Effective mass along ∇x from the ground state's density, in a face-centred cubic lattice with space group Fm3̄m

In the infinite continuum, H = −∇² + (∇²√ρ)/√ρ has ground state √ρ, where

ρ = 1 + 0.35 C₁ + 0.1 C₂ + 0.5 C₃
C₁ = cos x cos y cos z
C₂ = cos 2x + cos 2y + cos 2z
C₃ = cos 2x cos 2y cos 2z

For small k along ∇x the lowest band is φ|k|². Bound φ = m/m*, which is also a mean-field condensate's superfluid fraction at this density.

Bounds are rounded outwards (lower ones down, upper ones up). Percentages come from the printed numbers.

For periodic u, the state √ρ exp(iκ(x + u)) has energy κ²J, where J = ⟨ρ|∇(x + u)|²⟩ is a mean over the cell. The best u is exact to order κ², so φ = min J. Subdivision and a term-by-term estimate prove 0.19 ≤ ρ ≤ 2.15, so φ ≥ 0.19. By Cauchy–Schwarz, any conserved current also gives a lower bound. A uniform one gives φ ≥ 1/⟨1/ρ⟩ ≥ 0.93, and straight streamlines (Leggett) the mean of each line's harmonic mean, φ ≥ 0.94. At fixed x, ρ averages to 1 + 0.1 cos 2x, so the best u(x) gives the harmonic mean of that, φ ≤ 0.995.

Any u has a residual r = ∇·ρ∇(x + u), and correcting it would lower J by exactly ⟨r (−∇·ρ∇)⁻¹ r⟩. Replacing ρ there by its extremes puts the minimum between J − R/0.19 and J − R/2.15, where R = ⟨r (−∇²)⁻¹ r⟩. These 14 waves are needed, with −∇²f = tf:

wave | t | mean square
f₁ = sin x cos y cos z | 3 | 1/8
f₂ = sin 2x | 4 | 1/2
f₃ = sin 2x cos 2y cos 2z | 12 | 1/8
f₄ = sin 2x cos 2y + sin 2x cos 2z | 8 | 1/2
f₅ = sin 3x cos y cos z | 11 | 1/8
f₆ = sin x cos 3y cos z + sin x cos y cos 3z | 11 | 1/4
f₇ = sin 4x | 16 | 1/2
f₈ = sin 3x cos 3y cos z + sin 3x cos y cos 3z | 19 | 1/4
f₉ = sin x cos 3y cos 3z | 19 | 1/8
f₁₀ = sin 4x cos 2y cos 2z | 24 | 1/8
f₁₁ = sin 2x cos 4y cos 2z + sin 2x cos 2y cos 4z | 24 | 1/4
f₁₂ = sin 3x cos 3y cos 3z | 27 | 1/8
f₁₃ = sin 4x cos 4y + sin 4x cos 4z | 32 | 1/2
f₁₄ = sin 4x cos 4y cos 4z | 48 | 1/8

∇x·∇C₁ = −f₁, ∇x·∇C₂ = −2 f₂ and ∇x·∇C₃ = −2 f₃. So u = 0 has r = −0.35 f₁ − 0.2 f₂ − f₃ and R = 0.35²×(1/8)/3 + 0.2²×(1/2)/4 + 1²×(1/8)/12 ≈ 0.020521, giving 0.891 ≤ φ ≤ 0.991, which gains nothing from below. Next vary u in f₁, f₂ and f₃.

−∇·(C₁∇f₁) = (1/4) f₂ + (3/4) f₃ + (1/2) f₄
−∇·(C₂∇f₁) = (1/2) f₁ + (5/2) f₅ + (5/2) f₆
−∇·(C₃∇f₁) = (3/8) f₁ + (1/8) f₅ − (1/8) f₆ + (5/8) f₈ − (5/8) f₉ + (9/8) f₁₂
−∇·(C₁∇f₂) = f₁ + 3 f₅
−∇·(C₂∇f₂) = 4 f₄ + 4 f₇
−∇·(C₃∇f₂) = 4 f₁₀
−∇·(C₁∇f₃) = (3/4) f₁ + (5/4) f₅ + (5/4) f₆ + (7/4) f₈ + (7/4) f₉ + (9/4) f₁₂
−∇·(C₂∇f₃) = 4 f₄ + 8 f₁₀ + 8 f₁₁
−∇·(C₃∇f₃) = f₇ + 2 f₁₃ + 3 f₁₄

With coefficients c₁, c₂ and c₃, J = 1 + 0.0875 c₁ + 0.2 c₂ + 0.25 c₃ + 0.4046875 c₁² + 0.0875 c₁c₂ + 0.065625 c₁c₃ + 2 c₂² + 1.5 c₃². Near its minimum, u = −0.096 f₁ − 0.048 f₂ − 0.081 f₃ has J ≈ 0.98084 and
r = −0.0011375 f₁ + 0.0004 f₂ − 0.0028 f₃ + 0.0684 f₄ + 0.1158375 f₅ + 0.0534375 f₆ + 0.0597 f₇ + 0.0796125 f₈ + 0.0196125 f₉ + 0.1608 f₁₀ + 0.0648 f₁₁ + 0.1177875 f₁₂ + 0.081 f₁₃ + 0.1215 f₁₄.
Then R ≈ 0.00109 (its largest parts being 27% from f₄, 14% from f₅ and 12% from f₁₀), so 0.9751 ≤ φ ≤ 0.9804. The best u has the symmetry of ∇x·∇ρ, and all such waves up to a cutoff give:

symmetrized waves in u | J ≤ | φ ≥ | φ ≤ | width/(1 − φ) | time
6 with t ≤ 12 | 0.9804 | 0.9774 | 0.9802 | 14% | 4 ms
16 with t ≤ 27 | 0.97996 | 0.97898 | 0.97988 | 4.4% | 1 ms
36 with t ≤ 52 | 0.979739 | 0.979667 | 0.979733 | 0.33% | 4 ms
83 with t ≤ 99 | 0.9797204 | 0.9797126 | 0.9797197 | 0.035% | 4 ms
184 with t ≤ 172 | 0.97971805 | 0.97971767 | 0.97971802 | 0.0017% | 17 ms

So 1.02070185 ≤ m*/m ≤ 1.02070222. Second order in ρ − 1 gives 1 − 0.020521, which is provably too low, by about 1.2% of 1 − φ.

Changing the modulation gives:

ρ | second order | certified φ
1 + 0.175 C₁ + 0.05 C₂ + 0.25 C₃ | 0.9949 | [0.9949, 0.9950]
1 − 0.175 C₁ − 0.05 C₂ − 0.25 C₃ | 0.9949 | [0.9945, 0.9946]
1 + 0.1 C₂ + 0.5 C₃ | 0.9846 | [0.9838, 0.9839]
1 + 0.35 C₁ + 0.5 C₃ | 0.9845 | [0.9849, 0.9850]
1 + 0.35 C₁ + 0.1 C₂ | 0.9899 | [0.9902, 0.9903]